Is there a gap in a chain of 3 species with biased exchange?

Each site of an infinite chain has the states |0⟩, |1⟩, |2⟩, and H = Σhᵢ, where hᵢ acts on 2 consecutive sites as 2P₁ + 2P₂ + P₃, with orthogonal projectors on
P₁: 3|01⟩ − |10⟩
P₂: |02⟩ − 4|20⟩
P₃: 2|12⟩ − 3|21⟩
Bound Δ, the infimum of the positive spectrum over all finite defects and domain walls between zero-energy states.

All bounds are rounded outwards (lower ones down, upper ones up). The percentage width comes from the printed bounds, as does the factor after “at least”, which is rounded down.

The moves conserve the counts N(1) and N(2). Up to period 3, the repeating patterns on which no term acts are 0, 1 and 2.

Upper bounds. H maps a finite defect in such patterns only to other shapes and positions of it, and any positive level among these is at least Δ (z is the Bloch phase per step, tried at ±1). A search of hundreds of defects for low levels gave these examples:
- …000 2 000… only hops, in steps of 1. On it 17H = 34 − 8z − 8z⁻¹. At z = 1 this is 18/17.
- …000 1 000… only hops, in steps of 1. On it 5H = 10 − 3z − 3z⁻¹. At z = 1 this is 4/5.
- …111 2 111… only hops, in steps of 1. On it 13H = 13 − 6z − 6z⁻¹. At z = 1 this is 1/13.

On 3 sites, h₁+h₂ splits the strings on which it acts into connected classes:
001 010 100 (and 1 more with this spectrum): [[9,−3,0], [−3,10,−3], [0,−3,1]]/5, eigenvalues 0, 7/5, 13/5
002 020 200 (and 1 more with this spectrum): [[2,−8,0], [−8,34,−8], [0,−8,32]]/17, eigenvalues 0, 26/17, 42/17
012 021 102 120 201 210: [[2329,−510,−663,0,0,0], [−510,895,0,0,−520,0], [−663,0,351,−520,0,0], [0,0,−520,2420,0,−510], [0,−520,0,0,4069,−663], [0,0,0,−510,−663,986]]/1105, eigenvalues 0, 0.603, 0.704, 2.30, 2.51, …
112 121 211 (and 1 more with this spectrum): [[4,−6,0], [−6,13,−6], [0,−6,9]]/13, eigenvalues 0, 7/13, 19/13

A short certificate, checked exactly, is M = 0.5{h₁,h₂} + 0.5{h₂,h₃} + {h₁,h₃} + ΣᵢΣ_P aᵢ(P) g(P) Pᵢ ≥ 0, where h = Σg(P) P:
projector | g | a₁, a₂, a₃ | g − Σa
P₁ | 2 | 0.7, 0.9, 0.33 | 0.07
P₂ | 2 | 0.3, 1, 0.63 | 0.07
P₃ | 1 | 0.25, 0.45, 0.23 | 0.07
The anticommutators have total weight 1 at each distance up to 2, as in H², and farther terms commute and have products ≥ 0. So the translates of M add up to at most H² − 0.07H, and Δ ≥ 0.07.

Lower bounds. Let εₘ be the least nonzero level of m consecutive terms with open ends. Terms more than 1 apart commute, so their products are ≥ 0, and ‖h‖ ≤ 2. Squaring the block and adding its translates, as Knabe did, then gives Δ ≥ (mεₘ − 2)/(m − 1), which no length below makes positive. More flexibly, a semidefinite program makes Σᵢⱼhᵢhⱼ/(m − |i − j|) − γΣhᵢ/m + Y⊗1 − 1⊗Y ≥ 0 on the block, where Y acts on the excited states of m − 1 terms, within each class of strings that they connect. Over all translates Y cancels and only distant products are missing, so H² ≥ γH and Δ ≥ γ.
m | largest matrix | εₘ ≥ | in the class of | unknowns in Y | γ | seconds
2 | 6 | 7/13 | 112 | 3 | 0.000603 | 0.02
3 | 12 | 0.3472 | 1112 | 33 | 0.0769230 | 0.04
4 | 30 | 0.2479 | 01222 | – | not run | 0.01
5 | 90 | 0.1935 | 012222 | – | not run | 0.03
6 | 210 | 0.1620 | 0122222 | – | not run | 0.1

What mattered at m = 3. Each version of that inequality is limited by a worst block state (uncertified), whose products at distance 0, 1, … add up to about the best γ, in units of its energy. With Y = 0 it has 27, 55, 18% of its energy on successive terms, whereas Y forces equal shares.
version | % of its energy in the leading parts of h | products by distance | γ
Y = 0 | P₃: 73, P₂: 24, P₁: 3 | 1.268, −1.335, 0.005 | none
no products beyond distance 1 | P₃: 100 | 1.0000, −0.9231 | 0.0769230
full | P₃: 100 | 1.0000, −0.9231, ≈0 | 0.0769230

So 0.0769230 ≤ Δ ≤ 1/13, a width of under 0.001% of the upper bound. The level ε₆ exceeds Δ by a factor of at least 2.1.